Bounds on the spin states of a dimer of edge-sharing t₂g ions with three electrons

The cluster has six orbitals and three electrons, with model parameters in eV:
- ions A and B: orbitals xz, yz and xy at ε = 0; U = 5, J = 0.8
Each atom has Σ εᵢnᵢ + U Σ nᵢ↑nᵢ↓, plus Kanamori's (U − 5J/2)nᵢnⱼ − 2J Sᵢ·Sⱼ + J(c†ᵢ↑c†ᵢ↓cⱼ↓cⱼ↑ + h.c.) for each pair of its orbitals. The hopping −t Σσ (c†ᵢσ cⱼσ + h.c.) has t = 0.4 for A(xy)–B(xy); t = −0.2 for A(xz)–B(yz) and A(yz)–B(xz).

E(S) is this finite model's lowest energy with total spin S, measured from 2.6 eV, the rounded minimum without hopping. Which spin is lowest, and how much of the Hilbert space does a proof need?

Bounds are rounded outwards (lower ones down, upper ones up). Differences and percentages come from the printed numbers.

Write n(s) for an atom with n electrons and spin s. The atomic multiplets used below are
- A and B: 0(0) at 0; 1(1/2) at 0; 2(1) at 2.6; 2(0) at 4.2 and 6.6; 3(3/2) at 7.8; 3(1/2) at 10.2 and 11.8

Sort the states of spin S into classes by the multiplet on each atom, merging classes that differ by a symmetry of the bond pattern. If a state's parts have lengths xₖ, then ⟨H⟩ ≥ Σ fₖxₖ² − 2Σ τₖₗxₖxₗ, where fₖ is class k's atomic energy and τₖₗ, for l < k, is the norm of the hopping between two classes. So this comparison matrix's lowest eigenvalue bounds E(S) from below. H also conserves the parity of the electron count in each of {A(xz), B(yz)}, {A(yz), B(xz)} and {A(xy), B(xy)}, so each parity sector can have its own matrix, and E(S) is at least the least of their bounds. Numerically a lowest state lies in (even, even, odd) for S = 1/2 and (odd, odd, odd) for S = 3/2. There the matrix has five classes for S = 1/2 and two classes for S = 3/2. Hopping within a class lowers f by the amount shown.

class | A B | f | τ to earlier rows, S = 1/2 | τ to earlier rows, S = 3/2 | x² at the bound, S = 3/2 | true weight
1 | 2(1) 1(1/2) | 0 | 0.200 within | 0.546 within | 0.993 | 0.994
2 | 2(0) 1(1/2) | 1.6 | 0.424 to 1, 0.322 within | no such state | – | –
3 | 2(0) 1(1/2) | 4 | 0.200 to 1, 0.221 to 2, 0.133 within | no such state | – | –
4 | 3(3/2) 0(0) | 5.2 | no such state | 0.490 to 1 | 0.007 | 0.006
5 | 3(1/2) 0(0) | 7.6 | 0.245 to 1, 0.424 to 2 | no such state | – | –
6 | 3(1/2) 0(0) | 9.2 | 0.245 to 1, 0.271 to 2, 0.327 to 3 | no such state | – | –

With their entries unrounded, the matrices' lowest eigenvalues are at least −0.3548 and −0.5879. Next, keep all states below a cut in f. Alone they give an upper bound. Keeping their coupling to the rest, whose own block is replaced by floors from its comparison matrix, gives a lower bound. For S = 3/2 the cuts keep 18, 18 and 20 of 20 states. The last row is a verified diagonalization, and the others took 0.09 s in all.

method | E(1/2) | E(3/2)
classes by charge alone | ≥ −0.341 | ≥ −0.588
classes by multiplet | ≥ −0.482 | ≥ −0.588
classes by multiplet and parity | ≥ −0.412 | ≥ −0.588
cut at 1 eV | [−0.336, −0.273] | [−0.580, −0.546]
cut at 3 eV | [−0.309, −0.295] | [−0.580, −0.546]
cut at 6 eV | [−0.309, −0.295] | [−0.580, −0.579]
all states | [−0.3084, −0.3083] | [−0.5796, −0.5795]

For S = 3/2 the multiplet bound in the sector shown misses the last row's upper end by 0.0084 eV, or 1.4% of |E(3/2)|, which measures the gain from hopping. Making the true state's couplings between classes all negative changes nothing, so the slack comes from its parts not attaining the norms and floors. Finer classes needn't help: for S = 1/2, splitting the charge classes by multiplet lowers the bound. The ground state is a quartet, and the doublet is 271.1 to 271.3 meV higher. Given its upper bound, the rows down to classes by charge alone already exclude the other spin shown.

With every hopping scaled, the bound by multiplet and parity and a numerical eigenvector give these brackets.

factor | E(1/2) | E(3/2) | width/|E(3/2)|
0.25 | [−0.0770, −0.0697] | [−0.13942, −0.13882] | 0.43%
0.5 | [−0.172, −0.142] | [−0.2842, −0.2818] | 0.85%
1.5 | [−0.712, −0.527] | [−0.909, −0.890] | 2.1%
2 | [−1.058, −0.825] | [−1.242, −1.213] | 2.4%